Two-orbital bosons with pair exchange on the ABAB chain at filling 1/2

Each site of the infinite ABAB chain (sites of two types alternate) holds any number of bosons a and b, with n = n_a + n_b. An A site (1/2 of all) has 2 neighbours, and a B site has 2 neighbours.
H = −Σ_⟨ij⟩ K_ij + Σ u_i, with K_ij = a_i†a_j + b_i†b_j + h.c. and u = 15n(n − 1) − 5(a†² + b†²)(a² + b²), to which B sites add 5n.
Bound e, the lowest energy per site at mean density ⟨n⟩ = 1/2.

Bounds and percentage ranges are rounded outwards (lower ends down, upper ends up). Gaps and other percentages come from the printed numbers.

Anderson's bound writes H as a sum of overlapping cluster Hamiltonians h, each at least its lowest level. Single bonds need no chemical potential here. Each h conserves N = Σ n, so small N can be diagonalized (levels at or near the minimum are rounded down, to certified floors). For the tail of large N, h is bounded by a sum of one-site floors, since ±K_ij ≤ n_i + n_j, and (a†² + b†²)(a² + b²) ≤ n² gives u ≥ −15n + 10n² before the shift on B.
A bond, from A to B, has h = −K₁₂ + ½u₁ + ½u₂. For N = 0…2 the lowest levels are 0, −0.35079, 1.6612. For whole n the floor is 5n² − 8.5n ≥ 8n − 13 on A and 5n² − 6n ≥ 8n − 9 on B, so h ≥ 8N − 22, which is at least 2 from N = 3 on. So e ≥ −0.35079 ≥ −0.3508.

For the star of bonds around a B site, let h be u + 0.08n at the centre, plus the mean of u + 0.08n − 2K over its 2 neighbours. For N = 0…4 the lowest levels are 0, −0.32971, −0.3295, 3.182, 7.8988. For whole n the floor is 10n² − 11.92n ≥ 10n − 11.92 on the centre and 5n² − 8.46n ≥ 10n − 16.92 on each of 2 tips, so h ≥ 10N − 45.76, which is at least 4.24 from N = 5 on. The stars add up to H with u replaced by u + 0.08n, so e ≥ −0.04 + 1/2 × (−0.32971) ≥ −0.2049.

Trial states bound e from above. The best Gutzwiller product of one-site states that was found has P(n = 1) > 0.999 with a condensate amplitude of 0.01 on A, and P(n = 0) > 0.999 with a condensate amplitude of under 0.01 on B. From its unrounded amplitudes, on-site energy 0.000043 and hopping −0.00004 give e ≤ 0.0001. Products of clusters of 2 sites, holding 1/2 of the bonds, give −0.0962. Matrix-product states of bond dimension 2, 4, 8 and 12 give −0.1849, −0.1894, −0.1899 and −0.1901.

In the table, a cluster's bonds first have equal weights within a class, each with its share of its ends. Then each u, n and bond gets its own weight. The chemical potential is optimized for every entry. Sectors up to the listed N are certified one by one, on symmetric states, which hold the lowest level by Perron–Frobenius. An asterisk means that the tail's floor is reached, so a higher N could do better. Gaps from the reweighted bounds to −0.1901 are relative to T = 0.364, the size of the hopping energy in the matrix-product state.
clusters | sites | N ≤ | states in the largest sector | e ≥ (equal) | e ≥ (reweighted) | gap | seconds
bonds | 2 | 18 | 1330 | −0.3508 | −0.3508 | 44% | 0.3
stars | 3, 3 | 5 | 136 | −0.2522 | −0.2048 | 4.0% | 0.2
4 consecutive sites | 4 | 6 | 1716 | −0.2324 | −0.2047 | 4.0% | 0.5
5 consecutive sites | 5, 5 | 8 | 12246 | −0.2207 | −0.1927 | 0.71% | 5
6 consecutive sites | 6 | 9 | 167960 | −0.2145 | −0.1927* | 0.71% | 94

Once averaged over the lattice's symmetries, a state has the same ⟨n⟩, ⟨u⟩ and ⟨K⟩ throughout each class, and reweighting exploits that. The optimum of the equally weighted 5 consecutive sites has these uncertified averages (leaving out a cluster whose bonds' best weights are nearly 0, where any missing share lies):
part | averages | its best share of the class's u or K
α: 2 A sites of degree 1 | ⟨n⟩ = 0.94, ⟨u⟩ = 0.01 | 0.22
β: 2 B sites of degree 2 | ⟨n⟩ = 0.09, ⟨u⟩ = 0.46 | 0.99
γ: 1 A site of degree 2 | ⟨n⟩ = 0.93, ⟨u⟩ = 0.02 | 0.78
2 bonds α–β | ⟨K⟩ = 0.48 | 0.35
2 bonds β–γ | ⟨K⟩ = 0.38 | 0.65
After reweighting, ⟨u⟩ = 0.01 on A sites, ⟨u⟩ = 0.35 on B sites and ⟨K⟩ = 0.37 on bonds. Leaving the weights of n, of u or of the bonds unoptimized gives −0.1965, −0.1944 or −0.1971. With all weights free, also making equivalent sites agree on every P(n) up to n = 4 gives −0.1926. Thus −0.1926 ≤ e ≤ −0.1901, and the Gutzwiller bound is too high by 52% to 53% of T.

With the hopping scaled by s, using reweighted 4 consecutive sites:
s | e ≥ | Gutzwiller e ≤
1/4 | −0.0126 | 0.0001
1/2 | −0.0505 | 0.0001
3/4 | −0.1144 | 0.0001
5/4 | −0.3203 | −0.0202
3/2 | −0.4590 | −0.0949
2 | −0.7923 | −0.3383
As e is concave in s, the true hopping energy at s = 1 is at least (−0.3203 + 0.1901)/0.25 = −0.5208 and at most (−0.1901 + 0.1144)/0.25 = −0.3028.